Ten strictly correlated electrons in a super-Gaussian cloud

In continuous three-dimensional space, ten electrons have a density ρ ∝ exp(−r³). Pairs at distance d repel with w = 1/d. V is the least mean repulsion of any plan, a joint distribution of the 10 positions with density ρ.

Bounds on V are rounded outwards (lower ones down, upper ones up), and percentages come from the printed numbers unless stated otherwise.

A first bound uses only ∫r²ρ ≈ 10·0.903 = 9.03. As Σ_{i<j} d² = 10Σ|r_i|² − |Σr_i|², the mean d² of the 45 pairs is at most (2/9)·9.03 ≈ 2.01, and since w is falling and convex in d², V is at least 45 times w at that d²: V ≥ 31.7.

Upper bounds. The mean number N(r) within r is 1, 2, … at r = 0.472, 0.607, 0.709, 0.799, 0.885, 0.971, 1.06, 1.17, 1.32. Cut ρ into 2000 thin shells of equal weight, deal them into 200 equally likely configurations, optimize each one's angles and rotate it at random. Placing electrons at N(r) = t, 1 + t, 2 + t, … for 0 < t < 1 gives V ≤ 36.537, the zigzag t, 2 − t, 2 + t, 4 − t, 4 + t, … gives 36.463, and annealing the deal gives 36.443 (6 s).

Lower bounds. Suppose w ≥ g = u(r) + u(r′) + Σ_{l≤L} K_l(r, r′) P_l(cos θ) at all radii and mutual angles θ, where each kernel K_l is positive semidefinite. Summed over all pairs and self-pairs, its term is a sum of squared multipole moments, which average at least those of ρ (zero for l > 0). So V ≥ 9∫ρu + ½∬ρρK₀ − ½Σ∫ρK_l(r, r). A semidefinite program finds g in 18 radial splines, and interval arithmetic checks it everywhere, lowering it slightly where needed. Gaps to the best plan are relative to its repulsion:
L | unknowns | V ≥ | gap | time | g at r = r′ = 0.88
0 | 171 | 26.888 | 26% | 5 s | 0.568
1 | 342 | 34.729 | 4.7% | 5 s | 0.800 + 0.340 cos θ
2 | 513 | 36.077 | 1.0% | 6 s | 0.871 + 0.446 cos θ + 0.143 P₂
3 | 684 | 36.407 | 0.099% | 8 s | 0.913 + 0.519 cos θ + 0.230 P₂ + 0.065 P₃
4 | 855 | 36.408 | 0.096% | 11 s | 0.913 + 0.519 cos θ + 0.229 P₂ + 0.065 P₃
Terms of g under 0.0005 in size are left out.

So 36.408 ≤ V ≤ 36.443. What follows is uncertified. In the best plan, multipole fluctuations account for 7% of the unrounded gap (l = 1), 13% (l = 2) and 9% (l = 3). The rest is any other l, w − g on the plan's pairs, and discretization.

The bound's derivative approximates the Kantorovich potential v = δV/δρ; a trap −v would balance the repulsion. The last three columns are averages over the best plan, for an electron at r and for the count within r:
r | N(r) | ρ | v − v(1.6) | r² × outward force | distance to nearest neighbour | count's variance
0.27 | 0.19 | 2.3 | 5.18 | 0.19 | 0.84 | 0.16
0.4 | 0.62 | 2.2 | 4.80 | 0.57 | 0.82 | 0.24
0.56 | 1.61 | 2.0 | 4.17 | 1.38 | 0.85 | 0.58
0.67 | 2.60 | 1.8 | 3.68 | 2.10 | 0.84 | 0.64
0.76 | 3.55 | 1.5 | 3.26 | 2.71 | 0.87 | 0.90
0.84 | 4.47 | 1.3 | 2.88 | 3.26 | 0.92 | 0.39
0.93 | 5.53 | 1.1 | 2.47 | 3.95 | 0.92 | 0.67
1 | 6.32 | 0.88 | 2.15 | 4.41 | 0.92 | 1.23
1.1 | 7.36 | 0.63 | 1.72 | 4.99 | 0.97 | 1.43
1.2 | 8.22 | 0.42 | 1.32 | 5.55 | 1.0 | 0.85
1.4 | 9.36 | 0.15 | 0.606 | 6.44 | 1.2 | 0.23
1.6 | 9.83 | 0.040 | 0 | 7.07 | 1.4 | 0.14

How closely the rounded series for g follow w at r = r′ = 0.88:
θ | w | L = 1 | L = 2 | L = 4
15° | 4.353 | 1.128 | 1.430 | 1.673
30° | 2.195 | 1.094 | 1.347 | 1.527
45° | 1.485 | 1.040 | 1.222 | 1.326
60° | 1.136 | 0.970 | 1.076 | 1.115
75° | 0.933 | 0.888 | 0.929 | 0.933
90° | 0.804 | 0.800 | 0.800 | 0.799
105° | 0.716 | 0.712 | 0.698 | 0.710
120° | 0.656 | 0.630 | 0.630 | 0.653
150° | 0.588 | 0.506 | 0.574 | 0.586
180° | 0.568 | 0.460 | 0.568 | 0.558

Each program's dual is a relaxed pair distribution. In any plan 10 + 2⟨Σ_{i<j} P_l(cos θ)⟩ is a mean square, but these distributions need to keep it nonnegative only for l ≤ L:
l | L = 1 | L = 2 | L = 4 | plan
1 | 0.2 | 0.1 | 0.1 | 0.1
2 | −31 | 0.9 | 1.0 | 0.7
3 | 24 | −23 | 0.4 | 0.2
4 | 35 | 46 | 2.6 | 0.8
5 | −5 | 1.3 | 28 | 26
6 | −5 | 22 | 11 | 18

Some of the plan's configurations, as radii and angles from the outermost, with their repulsion before rounding:
1.7 at 0°, 1.1 at 127°, 1.0 at 126°, 1.0 at 121°, 1.0 at 120°, 0.80 at 67°, 0.72 at 59°, 0.72 at 61°, 0.70 at 59°, 0.22 at 176°: repulsion 36.5
1.5 at 0°, 1.1 at 122°, 1.1 at 122°, 1.1 at 121°, 1.1 at 121°, 0.75 at 66°, 0.73 at 64°, 0.65 at 61°, 0.64 at 61°, 0.31 at 178°: repulsion 36.5
1.3 at 0°, 1.2 at 120°, 1.2 at 120°, 1.1 at 120°, 1.1 at 120°, 0.72 at 67°, 0.71 at 66°, 0.62 at 63°, 0.62 at 63°, 0.37 at 178°: repulsion 36.5
1.4 at 0°, 1.3 at 119°, 1.2 at 109°, 0.94 at 121°, 0.92 at 126°, 0.86 at 67°, 0.82 at 67°, 0.58 at 62°, 0.51 at 54°, 0.42 at 157°: repulsion 36.4
1.4 at 0°, 1.3 at 114°, 1.3 at 108°, 0.92 at 123°, 0.90 at 126°, 0.88 at 68°, 0.83 at 68°, 0.54 at 61°, 0.50 at 56°, 0.46 at 153°: repulsion 36.5